Ten spin-polarized electrons in a two-dimensional parabolic dot

N = 10 spin-polarized electrons have H = Σ½(pᵢ² + rᵢ²) + ΣV(rᵢⱼ) on ℝ², in oscillator units, with V = 10/r for each of 45 pair distances r. The ratio of the oscillator length to the effective Bohr radius is thus 10. E is the ground-state energy.

Bounds are rounded outwards (lower ones down, upper ones up), and the constants in the tangent bound in the safe direction. Gaps come from the printed numbers.

Filling shells gives 1 × 1 + 2 × 2 + 3 × 3 + 4 × 4 = 30 for V = 0, of which 29 is internal. Keeping fractions x of the internal kinetic energy and y of the trap leaves 29√(xy).

Tangent: convexity in r² gives 1/r ≥ 3/(2 × 4.75) − r²/(2 × 4.75³). Over 45 pairs that uses 10 × 10/4.75³ ≤ 0.93309 of the trap, so E ≥ 1 + 29√0.06691 + 675/4.75, at least 150.60.

Pairs: give them 0.8 of the kinetic energy and 0.98 of the trap, as 1.6p²/10 + 0.98r²/20 + 10/r each. Its levels are certified to be at least 3.3703 in odd states. So E ≥ 1 + 29√(0.2 × 0.02) + 45 × 3.3703 ≥ 154.49. Giving them everything, as Hall and Post do, yields 154.62, which is better.

Onsager: centre a countercharge 10 on the centre of mass, ρ = 0, with surface density ∝ √(6.35² − ρ²). In the plane its potential is at least 7.5π(1 − ρ²/80.645)/6.35, and its self-energy is 30π/6.35. Spreading each electron on a sphere of radius 6.35/√30 costs at most √30/6.35. As field energy is positive, ΣV + 0.92022 × ½Σρᵢ² ≥ 10 × (22.263 − 8.626) up to rounding, so E ≥ 1 + 29√0.07978 + 136.370, at least 145.56.

From above, take the closed-shell determinant at internal frequency Ω. By relative quanta q, with 1/r in units of √(πΩ/2):
q | pairs | ⟨1/r⟩ | product
1 | 185/8 | 1/2 | 11.563
3 | 65/4 | 3/8 | 6.094
5 | 45/8 | 5/16 | 1.758
The sum is 19.415, so the energy is 1 + 14.5(Ω + 1/Ω) + 243.331√Ω, and Ω = 0.23 gives E ≤ 184.08.

Relative to the shift 184.08 − 30, the gaps are 22% for the tangent, 19% for pairs and 25% for Onsager, so 154.62 ≤ E ≤ 184.08.

For other N:
N | free | tangent point | tangent bound | radius | Onsager | Ω | upper
5 | 11 | 3.85 | 43.48 | 5.2 | 35.75 | 0.29 | 51.33
9 | 26 | 4.6 | 125.25 | 6.15 | 118.58 | 0.24 | 152.50
11 | 35 | 4.95 | 178.03 | 6.55 | 175.16 | 0.23 | 219.00
20 | 85 | 5.95 | 498.87 | 7.95 | 538.37 | 0.2 | 630.64